Two-electron density-matrix bounds for thioketene (H₂CCS), (12e, 12o)

The model geometry is planar C2v, with these bond lengths in Å: C1–C2 1.31; C2–S 1.56; C1–H1, C1–H2 1.09. Angles: C1–C2–S 180°, H1–C1–C2 121°. H is the Coulomb Hamiltonian of 12 electrons in the 12 natural orbitals of a ¹A₁ CASSCF/cc-pVDZ solution, with 9 inner orbitals (6 a₁, 2 b₁, 1 b₂) kept full. This finite model is defined by its integrals in double precision, and its lower bounds say nothing about the continuum.

Orbitals (C2v labels; main atomic weights):
1 (a₁): σ(C–C, C–H); C1 2s 46%, H 1s 21%, C2 2s 18%
2 (a₁): σ(C1–C2, C2–S); C1 2p 33%, C2 2s 28%, S 3p 17%
3 (b₂): σ(C–H); C1 2p 55%, H 1s 40%
4 (a₁): σ(C1–C2, C2–S); C2 2p 39%, S 3p 33%
5 (b₁): π(C1–C2); C1 2p 55%, C2 2p 43%
6 (b₂): in-plane π(C2–S); S 3p 62%, C2 2p 36%
7 (b₂): in-plane π*(C2–S); C2 2p 57%, S 3p 37%
8 (b₁): π*(C1–C2); C2 2p 48%, C1 2p 43%
9 (a₁): σ*(C1–C2, C2–S); C2 2s 43%, S 3p 29%
10 (a₁): σ*(C–H); H 1s 48%, C1 2s 34%
11 (b₂): σ*(C–H); H 1s 53%, C1 2p 42%
12 (a₁): σ*(C1–C2, C2–S); C2 2p 35%, C1 2p 29%, S 3p 11%

The determinant Φ with occupations |222222000000⟩ lies at −474.3766 hartree. E is H's lowest singlet eigenvalue, in millihartree (mEh) from there, and −E will be called the correlation energy. How closely does each positivity condition bound E, and what does it forbid?

Energy bounds are rounded outwards (lower ones down, upper ones up). The gaps and percentages that follow come from the printed numbers, and are rounded down where marked ≥.

⟨H⟩ is linear in the one- and two-electron density matrices (the moments), so its minimum under conditions that every state obeys is a lower bound, here certified in interval arithmetic. The minimizing moments are called the optimum. With annihilators a, occupations n = a†a and their total N, ⟨B†B⟩ ≥ 0 for any linear combination B of monomials aa (D), a†a† (Q) or a†a (G). For aaa (T1) or a†aa (T2), the three-electron terms cancel in ⟨B†B + BB†⟩ ≥ 0. The moments are spin-invariant, and obey the sum rules ⟨X(N − 12)⟩ = ⟨XS_z⟩ = 0 for X = 1 or a†a. So the 12 electrons form 21 singlet and 45 triplet pairs, as do the 12 holes. The 1,710 distinct moments fill blocks of these sizes.
operators | A₁ | A₂ | B₁ | B₂
D, Q, spin 0 | 34 | 8 | 12 | 24
D, Q, spin 1 | 22 | 8 | 12 | 24
G, spin 0 | 56 | 16 | 24 | 48
G, spin 1 | 56 | 16 | 24 | 48
T1, spin 1/2 | 190 | 96 | 106 | 180
T1, spin 3/2 | 62 | 48 | 42 | 68
T2, spin 1/2 | 576 | 288 | 320 | 544
T2, spin 3/2 | 252 | 144 | 148 | 248

H couples Φ by V = 119 mEh to a function with occupations |222220200000⟩ that lies Δ = 607 above it, so those two alone reach about Δ/2 − √(V² + Δ²/4) = −22. Full CI (58,096 ¹A₁ functions) gives a state Ψ with the leading weights |222222000000⟩ 0.895, |222220200000⟩ 0.023, |222202020000⟩ 0.019, |222121101000⟩ 0.0051, |212221101000⟩ 0.0036, |220222000020⟩ 0.0033 and occupations 1.984, 1.976, 1.975, 1.974, 1.937, 1.933, 0.073, 0.063, 0.028, 0.022, 0.020, 0.016. Ψ proves E ≤ −160.897 and is numerically exact, so a lower bound's gap to that is its own slack. Among cheaper upper bounds, CISD (229 functions) gives −147.0, CISDT (1,659 functions) gives −148.5 and CISDTQ (7,454 functions) gives −160.27.

In the ladder, Pauli caps each spin orbital at one electron. An eigenvalue is the least value of a condition's mean square over B with coefficients of norm 1, and the last column has those below −10⁻⁵ of the next two conditions, at each optimum.
conditions | E ≥ | gap | gap over −E | seconds | eigenvalues
D | −11219 | 11058.103 | 6873% | 2.5 | Q −4.9, G −30
D+Pauli | −8107 | 7946.103 | 4939% | 2.8 | Q −1.0, G −8.8
DQ | −4365 | 4204.103 | 2613% | 2.9 | G −5.0, T1 −0.50
DG | −211.3 | 50.403 | 31% | 3.6 | Q −0.061, T1 −0.060
DQG | −201.5 | 40.603 | 25% | 3.8 | T1 −0.012, T2 −0.018
DQG+T1 | −176.97 | 16.073 | 10% | 10 | T2 −0.0061
DQG+T2 | −162.100 | 1.203 | 0.75% | 100 | –
DQG+T1+T2 | −162.100 | 1.203 | 0.75% | 110 | –

D alone lets orbital 2 [σ(C1–C2, C2–S)] hold 4.01 electrons, and Pauli closes 28% of the D gap.

The D+Pauli optimum violates Q, for example on orbital 6 [in-plane π(C2–S)]. For B = a†₆↑a†₆↓, B†B = (1−n₆↑)(1−n₆↓) = 1 − n₆↑ − n₆↓ + n₆↑n₆↓ has the mean 0.025 in Ψ, but −0.995 in that optimum. In all, Q closes 47% of the D+Pauli gap. Imposing this inequality alone gives E ≥ −7891, or 5.8% of the gain from Q.

The DQ optimum violates G, for example on orbitals 5 [π(C1–C2)] and 8 [π*(C1–C2)]. For B = a†₅↑a₈↑, B†B = (1−n₅↑)n₈↑ = n₈↑ − n₅↑n₈↑ has the mean 0.028 in Ψ, but −1.834 in that optimum. In all, G closes 99.0% of the DQ gap. Imposing this inequality alone gives E ≥ −4343, or 0.5% of the gain from G. All of G on these 2 orbitals gives E ≥ −4341, or 0.6% of that gain.

The DG optimum violates Q, for example on orbitals 6 [in-plane π(C2–S)] and 7 [in-plane π*(C2–S)]. Take B₁ = a†₇↑a†₇↓ and B₂ = a†₆↑a†₆↓.
rounded mean of | Ψ | DG
B₁†B₁ = (1−n₇↑)(1−n₇↓) = 1 − n₇↑ − n₇↓ + n₇↑n₇↓ | 0.954 | 0.942
B₂†B₂ = (1−n₆↑)(1−n₆↓) = 1 − n₆↑ − n₆↓ + n₆↑n₆↓ | 0.025 | 0.023
B₁†B₂ = a₇↓a₇↑a†₆↑a†₆↓ = a†₆↑a†₆↓a₇↓a₇↑ | −0.153 | −0.174
In the last column the cross term's size exceeds the Cauchy–Schwarz limit √(0.942×0.023) = 0.147. For B = B₁ + 5B₂, ⟨B†B⟩ = 0.942 + 25×0.023 − 10×0.174 = −0.223, against 0.049 in Ψ. In all, Q closes 19% of the DG gap. Imposing this 2×2 block alone gives E ≥ −211.1, or 2.0% of the gain from Q. All of Q on these 2 orbitals gives E ≥ −210.9, or 4.1% of that gain.

The DQG optimum violates T1, for example on orbitals 5 [π(C1–C2)] and 8 [π*(C1–C2)]. For B = a₈↑a₅↓a₅↑ (braces are anticommutators), {B†, B} = n₅↑n₅↓n₈↑ + (1−n₅↑)(1−n₅↓)(1−n₈↑) = 1 − n₅↑ − n₅↓ − n₈↑ + n₅↑n₅↓ + n₅↑n₈↑ + n₅↓n₈↑ has the mean 0.0014 in Ψ, but −0.0016 in that optimum. In all, T1 closes 60% of the DQG gap. Imposing this inequality alone gains next to nothing. All of T1 on these 2 orbitals gains next to nothing.

The DQG optimum violates T2, for example on orbitals 5 [π(C1–C2)], 6 [in-plane π(C2–S)], 7 [in-plane π*(C2–S)] and 8 [π*(C1–C2)]. Take B₁ = a†₆↓a₅↓a₅↑ and B₂ = a†₇↑a₈↑a₅↑.
rounded mean of | Ψ | DQG
{B₁†, B₁} = n₅↑n₅↓(1−n₆↓) + (1−n₅↑)(1−n₅↓)n₆↓ = n₆↓ + n₅↑n₅↓ − n₅↑n₆↓ − n₅↓n₆↓ | 0.0524 | 0.0541
{B₂†, B₂} = n₅↑(1−n₇↑)n₈↑ + (1−n₅↑)n₇↑(1−n₈↑) | 0.0034 | 0.0015
{B₁†, B₂} = [n₅↑ + (1−n₅↑)]a†₅↓a†₇↑a₈↑a₆↓ = a†₅↓a†₇↑a₈↑a₆↓ | −0.0072 | −0.0159
In the last column the cross term's size exceeds the Cauchy–Schwarz limit √(0.0541×0.0015) = 0.0090. For B = B₁ + 3B₂, ⟨B†B + BB†⟩ = 0.0541 + 9×0.0015 − 6×0.0159 = −0.0278, against 0.0398 in Ψ. In all, T2 closes 97% of the DQG gap. Imposing this 2×2 block alone gains next to nothing. All of T2 on these 4 orbitals gives E ≥ −201.1, or 1.0% of the gain from T2.

T2 closes 93% of the DQG+T1 gap. Its eigenvalue −0.0061 at that optimum belongs to B = 0.27 a†₈↑a₉↑a₅↑ + 0.24 a†₇↑a₉↑a₆↑ + 0.18 a†₈↓a₉↓a₅↑ − 0.16 a†₈↑a₁₂↑a₅↑ − 0.14 n₁₂↓a₁↑ + …

The optima's moments, here and above, are uncertified. In this selection, n with no arrow counts both spins, and S is an orbital's spin.
rounded mean of | Ψ | DQG+T1+T2 | DQG+T1 | DQG | DQ
n₁ | 1.984 | 1.983 | 1.981 | 1.974 | 1.000
n₂ | 1.976 | 1.975 | 1.971 | 1.965 | 1.000
n₃ | 1.975 | 1.974 | 1.969 | 1.968 | 1.000
n₄ | 1.974 | 1.973 | 1.969 | 1.970 | 1.000
n₅ | 1.937 | 1.936 | 1.925 | 1.920 | 1.000
n₆ | 1.933 | 1.932 | 1.929 | 1.921 | 1.000
n₇ | 0.073 | 0.074 | 0.087 | 0.088 | 1.000
n₈ | 0.063 | 0.064 | 0.069 | 0.078 | 1.000
n₉ | 0.028 | 0.029 | 0.035 | 0.036 | 1.000
n₁₀ | 0.022 | 0.022 | 0.025 | 0.030 | 1.000
n₁₁ | 0.020 | 0.020 | 0.023 | 0.027 | 1.000
n₁₂ | 0.016 | 0.016 | 0.017 | 0.022 | 1.000
a†₇↑a†₇↓a₆↓a₆↑ | −0.153 | −0.153 | −0.159 | −0.161 | 0.000
a†₈↑a†₈↓a₅↓a₅↑ | −0.143 | −0.143 | −0.140 | −0.139 | 0.000
a†₁₁↑a†₁₁↓a₃↓a₃↑ | −0.060 | −0.060 | −0.065 | −0.067 | 0.000
S₆·S₇ | −0.008 | −0.007 | −0.007 | −0.007 | 0.007
S₅·S₈ | −0.007 | −0.007 | −0.007 | −0.009 | 1.751

So −162.100 ≤ E ≤ −160.897. CISD provably holds at least 147.0/201.5 ≥ 72.9% of the correlation energy by DQG, and 147.0/162.100 ≥ 90.6% by DQG+T1+T2.